Glauber dynamics of the Ising antiferromagnet in a field on the checkerboard lattice

Every site of the checkerboard lattice (each site has 4 axial bonds and 2 diagonal bonds) has a spin + or −. A configuration's weight has a factor 9/10 per axial bond with equal spins, 2/5 per diagonal bond with equal spins and 5 per +. At rate 1 each site is redrawn given the rest. Bound the generator's least nonzero decay rate Δ, for all large periodic systems whose sides are multiples of 6 cells.

All bounds and ranges are rounded outwards (lower limits down, upper ones up). The percentage width comes from the printed bounds.

Dobrushin's bound. A one-site difference between two coupled copies heals at rate 1. It spreads to a neighbour no faster than its influence, the total variation by which it changes that neighbour's law. So Δ ≥ 1 − Σ influence. Throughout, outside neighbours are treated as independent, even if shared or adjacent, which only adds cases. A site's law, as one neighbour (the partner) changes, with one row for each value of its odds:
other neighbours | odds +:− without the partner | P(+) if the partner is +, − | influence (decimals rounded up)
axial bond (largest only):
axial +++, diagonal ++ | 729:1250 | 6561/19061, 81/206 | 0.0490
axial +++, diagonal +− | 729:200 | 6561/8561, 81/101 | 0.0356
axial ++−, diagonal ++ | 18:25 | 81/206, 4/9 | 95/1854
axial ++−, diagonal +− | 9:2 | 81/101, 5/6 | 19/606
axial +−−, diagonal ++ | 8:9 | 4/9, 80/161 | 76/1449
axial +−−, diagonal +− | 50:9 | 5/6, 500/581 | 95/3486
axial −−−, diagonal ++ | 800:729 | 80/161, 8000/14561 | 0.0526
axial −−−, diagonal +− | 5000:729 | 500/581, 50000/56561 | 0.0235
diagonal bond (largest only):
axial ++++, diagonal + | 6561:5000 | 6561/19061, 6561/8561 | 0.4222
axial ++++, diagonal − | 6561:800 | 6561/8561, 6561/6881 | 0.1872
axial +++−, diagonal + | 81:50 | 81/206, 81/101 | 0.4088
axial +++−, diagonal − | 81:8 | 81/101, 405/421 | 0.1601
axial ++−−, diagonal + | 2:1 | 4/9, 5/6 | 7/18
axial ++−−, diagonal − | 25:2 | 5/6, 125/129 | 35/258
axial +−−−, diagonal + | 200:81 | 80/161, 500/581 | 0.3637
axial −−−−, diagonal + | 20000:6561 | 8000/14561, 50000/56561 | 0.3346
With the largest influences rounded up, 1 − (4·0.0526 + 2·0.4222) is about −0.055, so it fails.

Pairs. Minus the generator is a sum H of projectors hₓ = 1 − (conditional average over site x), which commute unless adjacent, so H² ≥ H + Σ{h,h′} over bonds. Also {h,h′} ≥ −c(h + h′), with c the two sites' maximal correlation given the rest. The largest distinct values:
bond | their odds without each other | joint weights | c²
axial | 800:729, 800:729 | [[640000,648000], [648000,531441]] | 0.00276
diagonal | 6561:5000, 6561:5000 | [[43046721,82012500], [82012500,25000000]] | 0.1782
So the largest c on each bond equals the largest influence, and this gains nothing on Dobrushin.

The coefficient of h may depend on the other sites, which h leaves alone. An exact check shows {h,h′} + ah + a′h′ ≥ 0 with these a, listed by the site's odds without its partner, for partner +, −:
diagonal bond: 6561:5000 → 0.348, 0.532; 20000:6561 → 0.282, 0.585; 125000:6561 → 0.089, 0.402; 6561:800 → 0.175, 0.403; 81:50 → 0.335, 0.557; 200:81 → 0.301, 0.591; 1250:81 → 0.106, 0.404; 81:8 → 0.149, 0.403; 2:1 → 0.321, 0.572; 25:2 → 0.126, 0.403
axial bond: 729:1250 → 0.036, 0.057; 800:729 → 0.04, 0.069; 5000:729 → 0.021, 0.042; 31250:729 → 0.005, 0.01; 729:200 → 0.034, 0.05; 729:32 → 0.009, 0.014; 18:25 → 0.039, 0.061; 225:8 → 0.008, 0.012; 50:9 → 0.025, 0.041; 625:18 → 0.006, 0.01; 9:2 → 0.029, 0.046; 8:9 → 0.04, 0.067
Over its bonds, a site's a add up, for example, to 2·0.348 + 4·0.036 = 0.84 amid axial ++++, diagonal ++; 2·0.335 + 0.057 + 3·0.039 = 0.844 amid axial +++−, diagonal ++; 0.532 + 0.175 + 4·0.034 = 0.843 amid axial ++++, diagonal +−; 0.557 + 0.149 + 0.05 + 3·0.029 = 0.843 amid axial +++−, diagonal +−; 2·0.321 + 2·0.061 + 2·0.04 = 0.844 amid axial ++−−, diagonal ++; 0.572 + 0.126 + 2·0.025 + 2·0.046 = 0.84 amid axial ++−−, diagonal +−; 2·0.301 + 0.04 + 3·0.067 = 0.843 amid axial +−−−, diagonal ++. The largest possible sum is 0.844, so Δ ≥ 0.156.

Clusters. A semidefinite program shares the products in H² among the bonds and the connected sets of k sites, so that each set's Σb{h,h′} + Σah is ≥ 0 for every boundary. Then Δ ≥ 1 − Σa, summed over the sets that contain a site.
k | shapes | boundary cases | Δ ≥ (each a constant) | Δ ≥ (each a depends on the neighbours) | unknowns in the latter | seconds
2 | 2 | 133 | fails (≈ −0.054) | 0.160 | 44 | 0.07
3 | 4 | 2394 | 0.231 | 0.318 | 274 | 6
Without the positive products of non-neighbours, k = 3 gives 0.300.

Upper bound. Δ ≤ ⟨H²⟩/⟨H⟩ for any test function. Take Σεₓuₓ, with u = 1, −1 on +, − and ε having phases in multiples of π/3 whose differences have mean cosine 0 on axial bonds and −1 on diagonal bonds (averaging over the pattern's symmetric images gives every such bond that mean). With dₓ = hₓuₓ, the ratio is 1 + 2Σ_bonds Re(ε*ε′)⟨dd′⟩/Σ_sites |ε|²⟨d²⟩. Each average lies between its extremes over all boundary conditions of a surrounding patch:
patch | ⟨d²⟩ | ⟨dd′⟩ axial | ⟨dd′⟩ diagonal | Δ ≤
10 sites (0.04 s) | 0.549 to 0.909 | 0.016 to 0.0431 | 0.165 to 0.302 | 0.637
14 sites (0.06 s) | 0.574 to 0.835 | 0.0161 to 0.0428 | 0.166 to 0.301 | 0.603
20 sites (0.7 s) | 0.591 to 0.767 | 0.0177 to 0.0366 | 0.171 to 0.266 | 0.555
Per cell, the last is 1 + (−4·0.171)/(2·0.767). So 0.318 ≤ Δ ≤ 0.555, a width of 43% of the upper bound.